Casimir inequalities for a spin-(1, ½) Heisenberg strip with two sites, one square and four pentagons per cell

Each cell n ∈ ℤ has spins aₙ and bₙ of lengths 1 and ½ (ħ = 1), and

H = Σₙ [aₙ·aₙ₊₁ + 2 (aₙ·bₙ₊₁ + bₙ·aₙ₊₂ + bₙ·bₙ₊₂)].

Bound the ground-state energy per cell, e, in exact rationals by adding angular momenta.

Bounds and percentage ranges are rounded outwards (lower ends down, upper ends up), but a fraction's decimal after ≈ is rounded to the nearest. The gap and percentages come from the printed bounds.

Averaged over n, let x = ⟨aₙ·aₙ₊₁⟩, y = ⟨aₙ·bₙ₊₁ + bₙ·aₙ₊₂⟩/2 and z = ⟨bₙ·bₙ₊₂⟩, so that e = x + 4y + 2z. A block here is two groups of spins, with one coupling inside each and one between them. The pairs in a group of total length A add up to [A(A + 1) − Σs(s + 1)]/2, and groups of lengths A ≥ B have a scalar product in [−B(A + 1), AB]. A block's lowest level, averaged over its images under the lattice's symmetries, is a linear inequality on the means, and a linear program combines these.

Single bonds give x ≥ −2, y ≥ −1 and z ≥ −3/4, so e ≥ −2 − 4 − 3/2 = −15/2 = −7.5.

Blocks of three spins:
- a₂·(a₁ + a₃) ≥ −1×(2 + 1), so x ≥ −3/2 (the last optimum had −2).
- b₂·(a₁ + a₄) ≥ −½×(2 + 1), so y ≥ −3/4 (was −1).
- b₃·(b₁ + a₂) ≥ −½×(3/2 + 1), so y + z ≥ −5/4 (was −7/4).
Then e = x + 2y + 2(y + z) ≥ −3/2 − 3/2 − 5/2 = −11/2 = −5.5. An optimal point is x = −3/2, y = −3/4, z = −1/2.

Blocks of four spins:
- a₂·(a₁ + a₃ + b₃) ≥ −1×(5/2 + 1), so 2x + y ≥ −7/2 (was −15/4).
- b₂·(a₁ + a₄ + b₄) ≥ −½×(5/2 + 1), so 2y + z ≥ −7/4 (was −2).
- b₃·(b₁ + a₂ + b₅) ≥ −½×(2 + 1), so y + 2z ≥ −3/2 (was −7/4).
Then e = (1/2)(2x + y) + (5/3)(2y + z) + (1/6)(y + 2z) ≥ −7/4 − 35/12 − 1/4 = −59/12 ≈ −4.9167. An optimal point is x = −17/12, y = −2/3, z = −5/12.

Blocks of five spins:
- a₃·(b₁ + a₂ + a₄ + b₄) ≥ −1×(3 + 1), so x + y ≥ −2 (was −25/12).
- b₃·(b₁ + a₂ + a₅ + b₅) ≥ −½×(3 + 1), so y + z ≥ −1 (was −13/12).
Then e = (x + y) + (y + z) + (2y + z) ≥ −2 − 1 − 7/4 = −19/4 = −4.75. An optimal point is x = −5/4, y = −3/4, z = −1/4. Such blocks of six gain nothing in x, y and z alone.

Bring in the uncoupled p = ⟨aₙ·bₙ + bₙ·aₙ₊₁⟩/2, q = ⟨aₙ·aₙ₊₂⟩, r = ⟨aₙ·aₙ₊₃⟩ and t = ⟨aₙ·bₙ₊₃ + bₙ·aₙ₊₄⟩/2, which must cancel in the end:
- With a₃ + a₄ + b₄ of length ½, 3/2 or 5/2, −3 a₁·(a₃ + a₄ + b₄) + 2 (a₃·a₄ + a₃·b₄ + a₄·b₄) is at least −3/2 − 4 = −11/2, −9/2 − 1 = −11/2 or −15/2 + 4 = −7/2, so 2x + 2y + 2p − 3q − 3r − 3t ≥ −11/2.
- With a₁ + a₂ of length 0, 1 or 2, −2 b₁·(a₁ + a₂) + a₁·a₂ is at least 0 − 2 = −2, −1 − 1 = −2 or −2 + 1 = −1, so x − 4p ≥ −2.
- With a₂ + a₃ of length 0, 1 or 2, (a₁ + a₄)·(a₂ + a₃) + 3 a₂·a₃ is at least 0 − 6 = −6, −3 − 3 = −6 or −6 + 3 = −3, so 5x + 2q ≥ −6.
- With a₁ + a₄ + b₄ of length ½, 3/2 or 5/2, 5 b₂·(a₁ + a₄ + b₄) + a₁·a₄ + a₁·b₄ + a₄·b₄ is at least −15/4 − 2 = −23/4, −25/4 − 1/2 = −27/4 or −35/4 + 2 = −27/4, so 10y + 5z + p + r + t ≥ −27/4.
- With a₄ + b₄ of length ½ or 3/2, −3 a₁·(a₄ + b₄) + 2 a₄·b₄ is at least −3/2 − 2 = −7/2 or −9/2 + 1 = −7/2, so 2p − 3r − 3t ≥ −7/2.
Then e = (5/56)(2x + 2y + 2p − 3q − 3r − 3t) + (17/112)(x − 4p) + (15/112)(5x + 2q) + (5/28)(y + z) + (51/140)(10y + 5z + p + r + t) + (9/280)(2p − 3r − 3t) ≥ −55/112 − 17/56 − 45/56 − 5/28 − 1377/560 − 9/80 = −487/112 ≈ −4.3482. An optimal point is x = −57/56, y = −149/224, z = −75/224, p = 55/224, q = −51/112, r = 1, t = 37/112.

All two-group blocks of up to six among nine consecutive spins (ordered a₁, b₁, a₂, …), with 12 unknowns, give e ≥ −4.1545 from 11 inequalities, a separate certificate that is not printed. The uncoupled p, q, r and t were picked with hindsight, by trying subsets of the means in this program's certificate.

From above, take products of blocks in which two groups at full length are coupled to their least total spin. The projection theorem gives the moments, and a bond between blocks has their product. Periods of 1, 2, 3 and 4 cells were searched.
- Single spins, repeated every three cells: point a₁, b₁, b₃ up and a₂, b₂, a₃ down. Then x = (−2×1 + 1)/3 = −1/3, y = −1/2 and z = (1/4 − 2×1/4)/3 = −1/12, so e ≤ −5/2 = −2.5.
- Pairs, repeated every three cells: couple a₃ with b₁ to total spin ½, pointing up, so that ⟨b₁·a₃⟩ = −1, ⟨aᶻ₃⟩ = 2/3 and ⟨bᶻ₁⟩ = −1/6; point a₁, b₃ up and a₂, b₂ down. Then x = (−1 − 2/3 + 2/3)/3 = −1/3, y = (−4×1/2 − 1/9 − 1)/6 = −14/27 and z = (−1/12 + 1/12 − 1/4)/3 = −1/12, so e ≤ −139/54 ≈ −2.5741.
- Up to four spins, repeated every three cells: couple a₁ with b₂ to total spin ½, pointing up, so that ⟨a₁·b₂⟩ = −1, ⟨aᶻ₁⟩ = 2/3 and ⟨bᶻ₂⟩ = −1/6; couple b₁ + a₂ (spin 3/2) with a₃ + b₃ (spin 3/2) to a singlet, so that, for example, ⟨b₁·b₃⟩ = −5/12, ⟨a₂·a₃⟩ = −5/3 and ⟨b₁·a₃⟩ = −5/6. Then x = (2×0 − 5/3)/3 = −5/9, y = (−1 − 2×5/6 + 2×0 − 1/9)/6 = −25/54 and z = (−5/12 + 2×0)/3 = −5/36, so e ≤ −145/54 ≈ −2.6852.

Numerically, locally translation-invariant density matrices on 9 spins certify e ≥ −3.866 (2 s for the best cluster tried), and a matrix-product state of bond dimension 32 certifies e ≤ −3.663 (2 s). The gap between the rational bounds −4.1545 (from all two-group blocks) and −145/54 is 1.47, about 40% of |e| ≈ 3.663. By the numerical bounds, the rational lower bound's own error is 19 to 34% of that gap.

The matrix-product state has x = −0.6726, y = −0.6753, z = −0.1448, p = 0.2238, q = −0.3842, r = 0.7817 and t = 0.1695 (uncertified). Its excess over −487/112, which includes its own error, is the sum of each inequality's slack times its multiplier:

inequality | slack | multiplier | product
2x + 2y + 2p − 3q − 3r − 3t ≥ −11/2 | 1.5508 | 5/56 | 0.1385
x − 4p ≥ −2 | 0.4322 | 17/112 | 0.0656
5x + 2q ≥ −6 | 1.8686 | 15/112 | 0.2503
y + z ≥ −1 | 0.1799 | 5/28 | 0.0321
10y + 5z + p + r + t ≥ −27/4 | 0.4480 | 51/140 | 0.1632
2p − 3r − 3t ≥ −7/2 | 1.0940 | 9/280 | 0.0352

These products, from the rounded means, add up to 0.6849.

With coupling J on the y and z bonds, e = x + 2Jy + Jz. Leaving out the uncoupled pairs, the inequalities above give:

J | optimal x, y, z | e ≥
0 to 1 | −3/2, −1/2, −1/2 | −3/2 − (3/2)J
1 to 4 | −5/4, −3/4, −1/4 | −5/4 − (7/4)J